Raising a lower bound with dressed operators: two C–O π bonds and two unpaired electrons of dicarbon monoxide with its C1–C2 bond stretched to 2.45 Å

Dicarbon monoxide (C₂O, SMILES [C]=C=O, with its heavy atoms numbered from the left), with its C1–C2 bond stretched from 1.32 to 2.45 Å. It lies along z. Bond lengths in Å: C2–O 1.16. We keep 6 electrons in 6 localized ROHF/6-31G orbitals of the triplet, and freeze the other 14. Filled in the mean field: 1 = πx(C2–O), 2 = πy(C2–O). Half filled: 3 = px(C1), 4 = py(C1). Empty: 5 = πx*(C2–O), 6 = πy*(C2–O).

Let a_p and b_p remove an up and a down electron from orbital p, and E_pq = a_p†a_q + b_p†b_q. Then H = Σ h_pq E_pq + ½ Σ (pq|rs) (E_pq E_rs − δ_qr E_ps) is defined by these rounded integrals, with h_pq = h_qp and (pq|rs) = (qp|rs) = (rs|pq). Any others are set to zero. That can drop small repulsion integrals, apart from their mean field, which we add to h. With that and the rounding, this H is only a model of the active space. Energies are in millihartree.
h11 = −2723, h22 = −2723, h33 = −1532, h44 = −1532, h55 = −2066, h66 = −2066, h13 = 24, h15 = 263, h24 = 24, h26 = 263, h35 = −45, h46 = −45
(11|11) = 633, (11|22) = 579, (11|33) = 158, (11|44) = 157, (11|55) = 514, (11|66) = 480, (22|22) = 633, (22|33) = 157, (22|44) = 158, (22|55) = 480, (22|66) = 514, (33|33) = 577, (33|44) = 518, (33|55) = 196, (33|66) = 195, (44|44) = 577, (44|55) = 195, (44|66) = 196, (55|55) = 566, (55|66) = 519, (66|66) = 566
(12|12) = 27, (15|15) = 143, (16|16) = 13, (25|25) = 13, (26|26) = 143, (34|34) = 29, (35|35) = 4, (46|46) = 4, (56|56) = 24
(11|13) = −12, (11|15) = −120, (11|24) = −10, (11|26) = −102, (11|35) = 20, (11|46) = 18, (22|13) = −10, (22|15) = −102, (22|24) = −12, (22|26) = −120, (22|35) = 18, (22|46) = 20, (33|13) = 5, (33|15) = 26, (33|24) = 4, (33|26) = 26, (33|35) = −30, (33|46) = −25, (44|13) = 4, (44|15) = 26, (44|24) = 5, (44|26) = 26, (44|35) = −25, (44|46) = −30, (55|13) = −3, (55|15) = 26, (55|24) = −3, (55|26) = 17, (55|35) = 20, (55|46) = 17, (66|13) = −3, (66|15) = 17, (66|24) = −3, (66|26) = 26, (66|35) = 17, (66|46) = 20
(12|16) = −9, (12|25) = −9, (12|56) = 17, (13|15) = 9, (13|26) = 7, (15|24) = 7, (15|26) = 116, (16|25) = 13, (16|56) = 5, (24|26) = 9, (25|56) = 5, (34|36) = −2, (34|45) = −2, (35|46) = 3

E₀ is the lowest energy of this finite-basis H for 6 electrons with total spin 1. ⟨H⟩ is linear in the moments γ_pq = ⟨E_pq⟩ and Γ(pq|rs) = ⟨E_pq E_rs⟩ − δ_qr γ_ps, the spin-free one- and two-electron reduced density matrices (RDMs). As H is real, we can take the state to be real, with γ_pq = γ_qp and Γ(pq|rs) = Γ(rs|pq) = Γ(qp|sr). Minimizing ⟨H⟩ over all values of the moments that meet a chosen set of necessary conditions is a semidefinite program, and gives a lower bound (the variational 2-RDM method, or bootstrap).

Our operators are the excitations E_pq, the triplet excitations M_pq = √6 b_p†a_q, the singlet pairs S_pq = b_q a_p + b_p a_q, the triplet pairs T_pq = √6 a_q a_p, the hole pairs S† and T†, and c_p = √2 a_p and c†. The square roots only clear fractions. Averaging a state over all directions of its spin leaves γ and Γ unchanged, so we always do so, for trial states too. Then γ and Γ determine the averages of our operators' products, through ⟨a_p†a_q⟩ = γ_pq/2, ⟨a_p†b_r†b_s a_q⟩ = [2Γ(pq|rs) + Γ(ps|rq)]/6 and ⟨a_p†a_r†a_s a_q⟩ = [Γ(pq|rs) − Γ(ps|rq)]/6, and the same with a and b exchanged.

The N-representability conditions that we impose are:
- Sum rules, two for the number of electrons and one for the total spin: Σ γ_pp = 6, Σ_r Γ(pq|rr) = 5γ_pq and Σ Γ(pq|qp) = −10.
- The square O†O has ⟨O†O⟩ ≥ 0 for every real combination O of the operators in a chosen basis, so that their moment matrix ⟨A†B⟩ is positive semidefinite. It has a block for each type of operator, and the constant 1 counts as type E. Complete blocks give the P (S, T), Q (S†, T†) and G (E, M) conditions.

For a cubic operator O, the three-body terms cancel in the anticommutator {O†, O} = O†O + OO†, which we take as its square. So ⟨{O†, O}⟩ ≥ 0 is one more condition on the same moments (Erdahl). Cubic operators in the basis get blocks of their own, with entries ⟨{A†, B}⟩. The blocks Ec and Ma hold the products E_pq c_r (spin 1/2) and M_pq a_r (spin 3/2), and if complete they give the T2 condition. Sc and Ta hold S_pq c_r (spin 1/2) and T_pq a_r (spin 3/2), and give T1. Not all are independent, as S_pq c_r + S_qr c_p + S_rp c_q = 0.

This H is small enough to diagonalize, so we do that first. To make a trial state, we take the main kets of the exact lowest state, and optimize and round their amplitudes. This trial state, which we don't normalize, gives an upper bound. In its kets, pq creates the singlet pair a_p†b_q† + a_q†b_p†, pp creates a_p†b_p†, and a lone p creates a_p†.
ψ = 1000|11 22 3 4⟩ − 120|11 66 3 4⟩ − 120|22 55 3 4⟩ − 69|15 26 3 4⟩ + 32|11 26 3 4⟩ + 32|15 22 3 4⟩ + 24|15 66 3 4⟩ + 24|26 55 3 4⟩ + 19|12 56 3 4⟩ − 13|11 55 3 4⟩ − 13|22 66 3 4⟩ + 13|55 66 3 4⟩ + 10|11 44 3 6⟩ − 10|22 33 4 5⟩ − 7|15 44 2 3⟩ + 7|26 33 1 4⟩ − 3|15 44 3 6⟩ + 3|26 33 4 5⟩ − 3|33 66 1 4⟩ + 3|44 55 2 3⟩
Its energy is U ≈ −8749.036, and its correlation energy, counted from its first ket, is 70. The orbitals hold 1.94, 1.94, 1.00, 1.00, 0.06 and 0.06 electrons. By the gap we mean U minus the lower bound, and by a gain or loss a rise or fall of the lower bound. We also use E₀ to judge our progress and decide when to stop.

We start with every linear and quadratic operator in the basis. The bound is then −8751.796.

The solver's cost grows with the size of the moment matrix, so here we add dressed operators: fixed combinations of up to 6 terms, each of which takes only one row. To find candidates, we take the matrix that each cubic block would have if it were complete, as 1 − θ times its value at the minimizer plus θ times its value in ψ. We search it for small submatrices with a negative eigenvalue, and round the lowest eigenvectors of the most promising. There are three ways to use each: imposing only its own square, adding it to the basis as one operator, so that it can mix with the others in its block, and adding each of its terms separately. Each way includes the one before. At each step we try each candidate as one operator, and keep the one that gains most. Afterwards we compare the three ways for the winner and a random sample of the others. Choices are made before rounding, and ties or very near ties are broken arbitrarily. Gains, losses and computed bounds follow from the rounded gaps, so a very small gain or loss shows as zero. Moments, matrix entries, weights and other diagnostics are each rounded from unrounded values, so they can disagree in the last digits, or show as zero when small. Numbers are computed in floating point unless they are called proved. Proved bounds are rounded outwards, and the windows between them come from the printed numbers, as do percentages. By the minimizer we mean the optimal moments, taken near their analytic centre if they aren't unique.

The dual solution is a certificate: it writes ⟨H⟩ as the bound plus nonnegative terms, such as weighted squares. A term's slack is its value in ψ, so the slacks add up to the gap and show where the bound, or ψ, falls short. In a tight certificate, an operator's square can therefore have a large weight only if the operator nearly annihilates ψ. A certificate's split into squares isn't unique, so squares that we quote in different places can come from different splits. If a square averages to −v at the minimizer, forcing it up to zero should raise the bound by about kv²/2, where k is its stiffness. A new operator often gains more than that, since it allows other squares too. One extra solve gives the stiffness of every square: 1/k = gᵀ(∇²Φ)⁻¹g, where g is the gradient of that average with respect to the independent moments, and Φ = −μ Σ log det is the interior-point solver's barrier, summed over the blocks and scalar inequalities, at the central path's point with μ = gap/200.

Step 1. The gap is 2.760. We try 19 candidates, and show 5.
Slack in each block or other part of the certificate, leaving out any that rounds to zero: E 2.16, M 0.12, S 0.12, S† 0.10, T 0.18, T† 0.08.
Terms with most slack, taking at most one from each block: the square of E15 + E26 − 0.43 E11 + 1.6 + … with weight 179 has 1.6.
The minimizer has Γ(35|64) = 0.06 (0.00 in ψ; coefficient 6 in ⟨H⟩, counting every term with this moment). For A = S14c5, B = S36c1, C = S45c1 and D = S23c5,
⟨{A†, A}⟩ = 4 − 2γ11 − 2γ44 − 2γ55 + 2Γ(11|44) + Γ(11|55) + 2Γ(14|41) + Γ(44|55) = −0.02
⟨{A†, B}⟩ = −Γ(34|65) − Γ(35|64) = −0.04, ⟨{B†, B}⟩ = 4 − 2γ11 − 2γ33 − 2γ66 + Γ(11|33) + Γ(11|66) + 2Γ(33|66) + 2Γ(36|63) = 0.12
⟨{A†, C}⟩ = −2 + γ11 + γ44 + γ55 − Γ(11|44) − Γ(14|41) + Γ(15|51) − Γ(44|55) − Γ(45|54) = 0.04, ⟨{B†, C}⟩ = 2Γ(34|65) + 2Γ(35|64) = 0.08, ⟨{C†, C}⟩ = 4 − 2γ11 − 2γ44 − 2γ55 + Γ(11|44) + Γ(11|55) + 2Γ(44|55) + 2Γ(45|54) = 0.04
⟨{A†, D}⟩ = 2Γ(12|43) + 2Γ(13|42) = 0.01, ⟨{B†, D}⟩ = Γ(15|62) = 0.08, ⟨{C†, D}⟩ = −Γ(12|43) − Γ(13|42) = −0.01, ⟨{D†, D}⟩ = 4 − 2γ22 − 2γ33 − 2γ55 + 2Γ(22|33) + Γ(22|55) + 2Γ(23|32) + Γ(33|55) = 0.04
So O = A + 0.8B − 0.8C − 0.6D has ⟨{O†, O}⟩ = −0.23, against 0.017 in ψ.
θ | O | ⟨{O†, O}⟩ | in ψ | k | kv²/2 | gain from its square | as one operator | as separate terms
0 | M53a5 + 0.8 M64a5 + 0.6 M63a6 − 0.5 M11a3 − 0.5 M21a4 | −0.11 | 0.065 | 13 | 0.079 | 0.069 | 0.069 | 0.097
0.7 | S14c5 − 0.9 S45c1 − 0.7 S23c5 + 0.7 S36c1 | −0.24 | 0.013 | 6.2 | 0.18 | 0.123 | 0.123 | 0.181
0.7 | S14c5 − 0.8 S45c1 + 0.3 S36c1 | −0.11 | 0.014 | 8.4 | 0.051 | 0.039 | 0.039 | 0.068
0 | S14c5 + 0.8 S36c1 − 0.8 S45c1 − 0.6 S23c5 | −0.23 | 0.017 | 8.0 | 0.21 | 0.133 | 0.133 | 0.181
0.7 | T23a6 + 0.7 T14a6 + 0.7 T24a5 | −0.040 | 0.0088 | 28 | 0.022 | 0.019 | 0.019 | 0.026
We keep S14c5 + 0.8 S36c1 − 0.8 S45c1 − 0.6 S23c5. Since S23c5 takes an electron from the nearly empty πx*(C2–O), and its adjoint puts an electron into the nearly full πy(C2–O), both nearly annihilate ψ, and its square averages to only 0.085 there.

Step 2. The gap is 2.627. We try 12 candidates, and show 5.
The minimizer has Γ(23|32) = −0.990 (−0.971 in ψ; coefficient 0 in ⟨H⟩) and Γ(22|33) = 1.928 (1.943 in ψ). For A = S23c6 and B = S36c2,
⟨{A†, A}⟩ = 4 − 2γ22 − 2γ33 − 2γ66 + 2Γ(22|33) + Γ(22|66) + 2Γ(23|32) + Γ(33|66) = −0.03
⟨{A†, B}⟩ = −2 + γ22 + γ33 + γ66 − Γ(22|33) − Γ(23|32) + Γ(26|62) − Γ(33|66) − Γ(36|63) = 0.07, ⟨{B†, B}⟩ = 4 − 2γ22 − 2γ33 − 2γ66 + Γ(22|33) + Γ(22|66) + 2Γ(33|66) + 2Γ(36|63) = 0.00
So O = A − 0.8B has ⟨{O†, O}⟩ = −0.14, against 0.006 in ψ.
θ | O | ⟨{O†, O}⟩ | in ψ | k | kv²/2 | gain from its square | as one operator | as separate terms
0 | E32c6 − 0.8 E36c2 | −0.13 | 0.006 | 6.3 | 0.053 | 0.029 | 0.029 | 0.034
0 | M11a4 − 0.7 M54a5 − 0.2 M53a6 | −0.064 | 0.018 | 21 | 0.043 | 0.021 | 0.021 | 0.030
0 | S23c6 − 0.8 S36c2 | −0.14 | 0.006 | 6.3 | 0.062 | 0.030 | 0.030 | 0.035
0.7 | S23c6 − 0.9 S36c2 + 0.3 S45c2 − 0.2 S14c6 | −0.18 | 0.008 | 4.8 | 0.078 | 0.042 | 0.042 | 0.062
0.7 | T14a5 + 0.3 T13a6 + 0.2 T23a5 | −0.049 | 0.0053 | 42 | 0.050 | 0.028 | 0.028 | 0.034
We keep S23c6 − 0.9 S36c2 + 0.3 S45c2 − 0.2 S14c6. Since S14c6 takes an electron from the nearly empty πy*(C2–O), and its adjoint puts an electron into the nearly full πx(C2–O), both nearly annihilate ψ, and its square averages to only 0.085 there.

Step 3. The gap is 2.585. We try 20 candidates, and show 5.
The minimizer has Γ(36|63) = 0.005 (−0.029 in ψ; coefficient 0 in ⟨H⟩) and Γ(35|64) = 0.032 (0.000 in ψ; coefficient 6 in ⟨H⟩). For A = M63a6, B = M22a3, C = M64a5 and D = M21a4,
⟨{A†, A}⟩ = 3γ66 − Γ(33|66) − 2Γ(36|63) − 3Γ(66|66) = 0.011
⟨{A†, B}⟩ = Γ(22|66) + 2Γ(26|62) = 0.077, ⟨{B†, B}⟩ = 3γ22 − 3Γ(22|22) − Γ(22|33) − 2Γ(23|32) = 0.13
⟨{A†, C}⟩ = Γ(34|65) − Γ(35|64) = −0.044, ⟨{B†, C}⟩ = 0, ⟨{C†, C}⟩ = 3γ66 + Γ(44|55) − 2Γ(44|66) − Γ(45|54) − Γ(46|64) − 2Γ(55|66) − Γ(56|65) = 0.14
⟨{A†, D}⟩ = 0, ⟨{B†, D}⟩ = Γ(12|43) − Γ(13|42) = 0.02, ⟨{C†, D}⟩ = Γ(12|65) + 2Γ(15|62) = 0.11, ⟨{D†, D}⟩ = 3γ22 − 2Γ(11|22) + Γ(11|44) − Γ(12|21) − Γ(14|41) − 2Γ(22|44) − Γ(24|42) = 0.12
So O = A − 0.4B + 0.4C − 0.2D has ⟨{O†, O}⟩ = −0.052, against 0.041 in ψ.
θ | O | ⟨{O†, O}⟩ | in ψ | k | kv²/2 | gain from its square | as one operator | as separate terms
0 | E42c6 − 0.8 E46c2 + 0.6 E35c2 − 0.3 E31c6 − 0.1 E53c2 | −0.14 | 0.036 | 3.6 | 0.035 | 0.018 | 0.018 | 0.029
0 | M63a6 − 0.4 M22a3 + 0.4 M64a5 − 0.2 M21a4 | −0.052 | 0.041 | 13 | 0.018 | 0.009 | 0.009 | 0.017
0.7 | M63a6 − 0.8 M22a3 + 0.4 M53a5 − 0.3 M11a3 + 0.3 M64a5 − 0.2 M21a4 | −0.052 | 0.010 | 26 | 0.035 | 0.019 | 0.019 | 0.022
0.7 | S13c5 − 0.8 S35c1 | −0.052 | 0.0059 | 8.2 | 0.011 | 0.009 | 0.010 | 0.011
0.7 | T23a6 + 0.8 T25a6 | −0.024 | 0.0037 | 100 | 0.029 | 0.025 | 0.025 | 0.025
We keep T23a6 + 0.8 T25a6.

Step 4. The gap is 2.560. We try 17 candidates, and show 5.
The minimizer has γ66 = 0.064 (0.057 in ψ) and γ55 = 0.064 (0.057 in ψ). For A = T25a6 and B = T23a4,
⟨{A†, A}⟩ = 6 − 3γ22 − 3γ55 − 3γ66 + Γ(22|55) + Γ(22|66) − Γ(25|52) − Γ(26|62) + Γ(55|66) − Γ(56|65) = 0.0011
⟨{A†, B}⟩ = Γ(35|46) − Γ(36|45) = −0.124, ⟨{B†, B}⟩ = 6 − 3γ22 − 3γ33 − 3γ44 + Γ(22|33) + Γ(22|44) − Γ(23|32) − Γ(24|42) + Γ(33|44) − Γ(34|43) = 2.03
So O = A + 0.06B has ⟨{O†, O}⟩ = −0.0065, against 0.0076 in ψ.
θ | O | ⟨{O†, O}⟩ | in ψ | k | kv²/2 | gain from its square | as one operator | as separate terms
0 | E31c5 − 0.5 E35c1 + 0.3 E64c5 | −0.035 | 0.018 | 13 | 0.008 | 0.005 | 0.005 | 0.005
0 | M63a6 − 0.6 M22a3 + 0.3 M64a5 | −0.016 | 0.029 | 25 | 0.003 | 0.001 | 0.001 | 0.002
0.7 | M11a2 − M42a6 + 0.9 M62a6 − 0.6 M52a5 | −0.028 | 0.0061 | 17 | 0.007 | 0.005 | 0.005 | 0.008
0 | S13c5 − 0.6 S35c1 + 0.3 S46c1 | −0.041 | 0.016 | 9.3 | 0.008 | 0.002 | 0.003 | 0.005
0 | T25a6 + 0.06 T23a4 | −0.0065 | 0.0076 | 4200 | 0.089 | 0.056 | 0.060 | 0.072
We keep T25a6 + 0.06 T23a4.

Step 5. The gap is 2.500. We try 17 candidates, and show 6.
The minimizer has Γ(13|64) = −0.025 (0.000 in ψ; coefficient 0 in ⟨H⟩). For A = S33c4 and B = S13c6,
⟨{A†, A}⟩ = 8 − 8γ33 − 4γ44 + 4Γ(33|33) + 4Γ(33|44) = 0.004
⟨{A†, B}⟩ = 2Γ(13|64) = −0.049, ⟨{B†, B}⟩ = 4 − 2γ11 − 2γ33 − 2γ66 + 2Γ(11|33) + Γ(11|66) + 2Γ(13|31) + Γ(33|66) = 0.06
So O = A + 0.6B has ⟨{O†, O}⟩ = −0.033, against 0.031 in ψ.
θ | O | ⟨{O†, O}⟩ | in ψ | k | kv²/2 | gain from its square | as one operator | as separate terms
0 | E31c5 − 0.7 E35c1 + 0.4 E64c5 + 0.2 E46c1 − 0.1 E64c1 | −0.084 | 0.039 | 8.1 | 0.029 | 0.026 | 0.026 | 0.027
0 | E31c5 − 0.6 E35c1 + 0.4 E64c5 | −0.062 | 0.023 | 11 | 0.021 | 0.019 | 0.019 | 0.019
0 | M63a6 − 0.5 M22a3 − 0.4 M41a6 − 0.3 M42a5 + 0.2 M64a5 | −0.037 | 0.033 | 18 | 0.012 | 0.007 | 0.007 | 0.011
0 | S33c4 + 0.6 S13c6 | −0.033 | 0.031 | 25 | 0.014 | 0.012 | 0.013 | 0.018
0.7 | S13c5 − 0.8 S35c1 + 0.4 S33c5 − 0.4 S55c1 + 0.1 S46c1 | −0.068 | 0.0074 | 8.3 | 0.019 | 0.015 | 0.015 | 0.028
0.7 | S44c5 + 0.7 S34c6 | −0.026 | 0.0004 | 10 | 0.003 | 0.002 | 0.002 | 0.002
We keep E31c5 − 0.7 E35c1 + 0.4 E64c5 + 0.2 E46c1 − 0.1 E64c1.

Step 6. The gap is 2.474. We try 16 candidates, and show 4.
The minimizer has γ35 = 0.009 (0.002 in ψ; coefficient −90 in ⟨H⟩) and Γ(35|53) = −0.019 (−0.029 in ψ; coefficient 4 in ⟨H⟩). For A = M31a5, B = M51a5 and C = M62a5,
⟨{A†, A}⟩ = 3γ33 − 2Γ(11|33) + Γ(11|55) − Γ(13|31) − Γ(15|51) − 2Γ(33|55) − Γ(35|53) = −0.006
⟨{A†, B}⟩ = 3γ35 − 2Γ(11|35) − Γ(13|51) − 3Γ(35|55) = 0.012, ⟨{B†, B}⟩ = 3γ55 − Γ(11|55) − 2Γ(15|51) − 3Γ(55|55) = 0.007
⟨{A†, C}⟩ = −2Γ(12|63) − Γ(13|62) = −0.009, ⟨{B†, C}⟩ = −2Γ(12|65) − Γ(15|62) = 0.03, ⟨{C†, C}⟩ = 3γ66 + Γ(22|55) − 2Γ(22|66) − Γ(25|52) − Γ(26|62) − 2Γ(55|66) − Γ(56|65) = 0.20
So O = A − 0.7B + 0.2C has ⟨{O†, O}⟩ = −0.023, against 0.0057 in ψ.
θ | O | ⟨{O†, O}⟩ | in ψ | k | kv²/2 | gain from its square | as one operator | as separate terms
0.7 | E41c5 − 0.9 E45c1 + 0.8 E42c6 − 0.6 E46c2 − 0.2 E63c5 | −0.061 | 0.0063 | 12 | 0.022 | 0.017 | 0.017 | 0.026
0 | M31a5 − 0.6 M51a5 | −0.019 | 0.0052 | 70 | 0.013 | 0.009 | 0.009 | 0.009
0 | M31a5 − 0.7 M51a5 + 0.2 M62a5 | −0.023 | 0.0057 | 59 | 0.016 | 0.015 | 0.015 | 0.016
0 | T13a5 + 0.3 T25a6 + 0.1 T14a6 | −0.013 | 0.0041 | 110 | 0.009 | 0.006 | 0.014 | 0.024
We keep E41c5 − 0.9 E45c1 + 0.8 E42c6 − 0.6 E46c2 − 0.2 E63c5.

Step 7. The gap is 2.457. We try 18 candidates, and show 6.
The minimizer has Γ(36|63) = −0.013 (−0.029 in ψ; coefficient 0 in ⟨H⟩) and Γ(66|66) = 0.035 (0.030 in ψ). For A = M63a6, B = M22a3, C = M54a6 and D = M64a5,
⟨{A†, A}⟩ = 3γ66 − Γ(33|66) − 2Γ(36|63) − 3Γ(66|66) = 0.0476
⟨{A†, B}⟩ = Γ(22|66) + 2Γ(26|62) = 0.0780, ⟨{B†, B}⟩ = 3γ22 − 3Γ(22|22) − Γ(22|33) − 2Γ(23|32) = 0.114
⟨{A†, C}⟩ = −2Γ(34|56) − Γ(36|54) = −0.017, ⟨{B†, C}⟩ = 0, ⟨{C†, C}⟩ = 3γ55 − 2Γ(44|55) + Γ(44|66) − Γ(45|54) − Γ(46|64) − 2Γ(55|66) − Γ(56|65) = 0.11
⟨{A†, D}⟩ = Γ(34|65) − Γ(35|64) = −0.022, ⟨{B†, D}⟩ = 0, ⟨{C†, D}⟩ = −3Γ(56|56) = −0.02, ⟨{D†, D}⟩ = 3γ66 + Γ(44|55) − 2Γ(44|66) − Γ(45|54) − Γ(46|64) − 2Γ(55|66) − Γ(56|65) = 0.11
So O = A − 0.6B + 0.2C + 0.2D has ⟨{O†, O}⟩ = −0.013, against 0.027 in ψ.
θ | O | ⟨{O†, O}⟩ | in ψ | k | kv²/2 | gain from its square | as one operator | as separate terms
0 | E42c6 − 0.5 E46c2 + 0.4 E13c2 + 0.4 E53c6 + 0.2 E35c2 | −0.067 | 0.017 | 10 | 0.022 | 0.014 | 0.024 | 0.032
0 | M63a6 − 0.6 M22a3 + 0.2 M54a6 + 0.2 M64a5 | −0.013 | 0.027 | 23 | 0.002 | 0.000 | 0.000 | 0.000
0.7 | M51a5 − 0.8 M31a5 − 0.5 M32a6 − 0.4 M61a6 − 0.4 M62a5 | −0.023 | 0.0019 | 60 | 0.016 | 0.008 | 0.008 | 0.011
0.7 | S33c4 − 0.7 S33c6 − 0.5 S13c6 − 0.5 S23c5 + 0.4 S35c2 + 0.3 S36c1 | −0.089 | 0.0074 | 6.2 | 0.025 | 0.016 | 0.018 | 0.029
0.7 | S24c6 + 0.8 S44c6 − 0.6 S46c2 | −0.052 | 0.0074 | 6.8 | 0.009 | 0.008 | 0.008 | 0.014
0 | T14a5 − T15a6 + 0.1 T13a6 | −0.014 | 0.0063 | 67 | 0.007 | 0.005 | 0.005 | 0.006
We keep E42c6 − 0.5 E46c2 + 0.4 E13c2 + 0.4 E53c6 + 0.2 E35c2.

Step 8. The gap is 2.433. We try 18 candidates, and show 5.
The minimizer has γ55 = 0.063 (0.057 in ψ) and γ35 = 0.009 (0.002 in ψ; coefficient −90 in ⟨H⟩). For A = S13c5, B = S55c1 and C = S35c1,
⟨{A†, A}⟩ = 4 − 2γ11 − 2γ33 − 2γ55 + 2Γ(11|33) + Γ(11|55) + 2Γ(13|31) + Γ(33|55) = 0.009
⟨{A†, B}⟩ = 2γ35 − 2Γ(11|35) − 2Γ(13|51) − 2Γ(35|55) = 0.008, ⟨{B†, B}⟩ = 8 − 4γ11 − 8γ55 + 4Γ(11|55) + 4Γ(55|55) = 0.002
⟨{A†, C}⟩ = −2 + γ11 + γ33 + γ55 − Γ(11|33) − Γ(13|31) + Γ(15|51) − Γ(33|55) − Γ(35|53) = 0.027, ⟨{B†, C}⟩ = −4γ35 + 2Γ(11|35) + 4Γ(35|55) = −0.016, ⟨{C†, C}⟩ = 4 − 2γ11 − 2γ33 − 2γ55 + Γ(11|33) + Γ(11|55) + 2Γ(33|55) + 2Γ(35|53) = 0.04
So O = A − B − 0.7C has ⟨{O†, O}⟩ = −0.046, against 0.011 in ψ.
θ | O | ⟨{O†, O}⟩ | in ψ | k | kv²/2 | gain from its square | as one operator | as separate terms
0 | M42a6 − 0.6 M62a6 − 0.5 M11a2 − 0.2 M31a6 + 0.2 M52a5 | −0.025 | 0.010 | 48 | 0.015 | 0.008 | 0.008 | 0.029
0 | M42a6 − 0.6 M62a6 − 0.2 M31a6 | −0.015 | 0.011 | 65 | 0.007 | 0.003 | 0.003 | 0.004
0.7 | M11a2 − M42a6 + 0.9 M62a6 − 0.6 M52a5 + 0.5 M31a6 + 0.4 M32a5 | −0.055 | 0.0090 | 19 | 0.029 | 0.021 | 0.021 | 0.042
0 | S13c5 − S55c1 − 0.7 S35c1 | −0.046 | 0.011 | 17 | 0.018 | 0.009 | 0.009 | 0.019
0 | T24a6 − 0.8 T15a6 + 0.5 T14a5 | −0.013 | 0.0013 | 110 | 0.009 | 0.009 | 0.009 | 0.012
We keep M11a2 − M42a6 + 0.9 M62a6 − 0.6 M52a5 + 0.5 M31a6 + 0.4 M32a5.

Step 9. The gap is 2.412. We try 19 candidates, and show 6.
The minimizer has Γ(45|54) = −0.050 (−0.029 in ψ; coefficient 0 in ⟨H⟩) and Γ(14|32) = −0.022 (0.000 in ψ; coefficient 0 in ⟨H⟩). For A = E45c1, B = E32c5, C = E41c5 and D = E36c1,
⟨{A†, A}⟩ = 2γ44 − Γ(11|44) + Γ(11|55) + 2Γ(45|54) = −0.009
⟨{A†, B}⟩ = −Γ(14|32) = 0.022, ⟨{B†, B}⟩ = 2γ33 + Γ(22|55) + 2Γ(23|32) − Γ(33|55) = 0.10
⟨{A†, C}⟩ = −γ44 − Γ(14|41) + Γ(15|51) − Γ(45|54) = 0.031, ⟨{B†, C}⟩ = 2Γ(14|32) = −0.043, ⟨{C†, C}⟩ = 2γ44 + Γ(11|55) + 2Γ(14|41) − Γ(44|55) = 0.06
⟨{A†, D}⟩ = 2Γ(36|54) = −0.007, ⟨{B†, D}⟩ = Γ(15|62) = 0.08, ⟨{C†, D}⟩ = −Γ(36|54) = 0.00, ⟨{D†, D}⟩ = 2γ33 − Γ(11|33) + Γ(11|66) + 2Γ(36|63) = 0.09
So O = A − 0.6B − 0.6C + 0.4D has ⟨{O†, O}⟩ = −0.076, against 0.015 in ψ.
θ | O | ⟨{O†, O}⟩ | in ψ | k | kv²/2 | gain from its square | as one operator | as separate terms
0 | E45c1 − 0.6 E32c5 − 0.6 E41c5 + 0.4 E36c1 − 0.1 E63c1 | −0.084 | 0.034 | 4.6 | 0.016 | 0.004 | 0.007 | 0.020
0 | E45c1 − 0.6 E32c5 − 0.6 E41c5 + 0.4 E36c1 | −0.076 | 0.015 | 4.6 | 0.013 | 0.004 | 0.006 | 0.013
0 | M11a2 + 0.6 M51a6 | −0.0032 | 0.0019 | 3400 | 0.017 | 0.020 | 0.021 | 0.030
0 | M11a4 − 0.5 M21a3 − 0.5 M54a5 + 0.4 M22a4 + 0.4 M63a5 − 0.3 M12a3 | −0.030 | 0.045 | 12 | 0.005 | 0.002 | 0.003 | 0.004
0.7 | S44c6 + 0.6 S24c6 − 0.6 S46c2 | −0.037 | 0.0026 | 7.1 | 0.005 | 0.005 | 0.006 | 0.008
0 | T15a6 + 0.04 T13a4 | −0.0024 | 0.0036 | 3800 | 0.011 | 0.018 | 0.018 | 0.018
We keep M11a2 + 0.6 M51a6.

Step 10. The gap is 2.391. We try 16 candidates, and show 6.
The minimizer has γ55 = 0.063 (0.057 in ψ) and γ66 = 0.063 (0.057 in ψ). For A = T25a6 and B = T23a4,
⟨{A†, A}⟩ = 6 − 3γ22 − 3γ55 − 3γ66 + Γ(22|55) + Γ(22|66) − Γ(25|52) − Γ(26|62) + Γ(55|66) − Γ(56|65) = 0.0015
⟨{A†, B}⟩ = Γ(35|46) − Γ(36|45) = −0.072, ⟨{B†, B}⟩ = 6 − 3γ22 − 3γ33 − 3γ44 + Γ(22|33) + Γ(22|44) − Γ(23|32) − Γ(24|42) + Γ(33|44) − Γ(34|43) = 1.99
So O = A + 0.04B has ⟨{O†, O}⟩ = −0.0011, against 0.0036 in ψ.
θ | O | ⟨{O†, O}⟩ | in ψ | k | kv²/2 | gain from its square | as one operator | as separate terms
0.7 | E45c1 − 0.8 E41c5 − 0.6 E32c5 + 0.5 E36c1 | −0.080 | 0.012 | 3.3 | 0.011 | 0.002 | 0.004 | 0.009
0 | E45c1 − 0.6 E32c5 − 0.6 E41c5 + 0.3 E36c1 | −0.071 | 0.019 | 5.0 | 0.013 | 0.002 | 0.004 | 0.009
0.7 | M51a5 − 0.8 M31a5 − 0.4 M32a6 − 0.2 M62a5 + 0.1 M21a2 | −0.018 | 0.0016 | 86 | 0.014 | 0.005 | 0.005 | 0.038
0.7 | M51a5 − 0.8 M31a5 − 0.5 M32a6 − 0.3 M21a2 | −0.018 | 0.0023 | 71 | 0.012 | 0.006 | 0.006 | 0.009
0.7 | S24c6 − 0.9 S46c2 + 0.8 S44c6 + 0.6 S13c6 − 0.5 S35c2 | −0.10 | 0.011 | 2.1 | 0.011 | 0.003 | 0.005 | 0.007
0 | T25a6 + 0.04 T23a4 | −0.0011 | 0.0036 | 24000 | 0.015 | 0.017 | 0.021 | 0.021
We keep T25a6 + 0.04 T23a4.

With 10 dressed operators, the bound is −8751.406 and the gap is 2.370. We stop here, because our limited search finds no candidate that gains much, though a wider one might. The operators' squares alone would leave a gap of 2.387, and their separate terms (31 operators) would leave 2.302.
For comparison, a greedy search with up to 10 plain operators, which also adds many operators at once and prunes them, picks these, with the gap after each: S14c5, S23c5, S36c1 and S45c1 → 2.579. It takes two more steps, to a gap of 2.493 with 7 operators added in all, but we undo them because they gain less per operator than this search's threshold for a last step, about 1.5% of the gap. For the dressed operators the threshold was 0.5%, so the comparison isn't on equal terms.

Completing every cubic block would leave a gap of 0.493.

The sum-of-squares certificate for the conditions that we chose, rounded to rational numbers and verified in exact arithmetic, proves E₀ ≥ −8751.407. These are some of its main squares:
weight | operator | slack
377 | E11 + 0.94 E22 + 0.89 E55 − 3.85 + … | 0.24
200 | E26 + 0.61 E15 + 0.35 E55 + 0.25 E66 + … | 1.19
114 | E15 + 0.27 E66 + 0.15 E62 + 0.12 E51 + … | 0.31
47 | S11† + 0.39 S22† − 0.34 S15† − 0.18 S26† + … | 0.03
37 | E56 + 0.96 E12 − 0.7 E65 − 0.68 E21 + … | 0.02
25 | M15 + 0.74 M26 − 0.32 M55 − 0.27 M66 + … | 0.06
The sum E11 + E55 counts the electrons in πx(C2–O) and πx*(C2–O) together, and that number fluctuates much less than its parts: its variance is 0.0015 in ψ, against 0.084 for E11 alone.
To see why E15 and E62 go together, note that E15|15 26 3 4⟩ = 2 E62|11 22 3 4⟩ and E15|12 56 3 4⟩ = −E62|11 22 3 4⟩. In ψ, |15 26 3 4⟩, |12 56 3 4⟩ and |11 22 3 4⟩ have amplitudes −69, 19 and 1000, so they cancel in E15 + 0.16 E62. Its square averages to 0.039 in ψ, against 0.082 for E15 alone.

With the trial state, we have proved −8751.407 ≤ E₀ ≤ −8749.036, a window of 2.371, or 3.4% of ψ's correlation energy. Our earlier diagonalization gave E₀ ≈ −8749.079, so the lower bound is off by 2.328 and the upper by 0.043.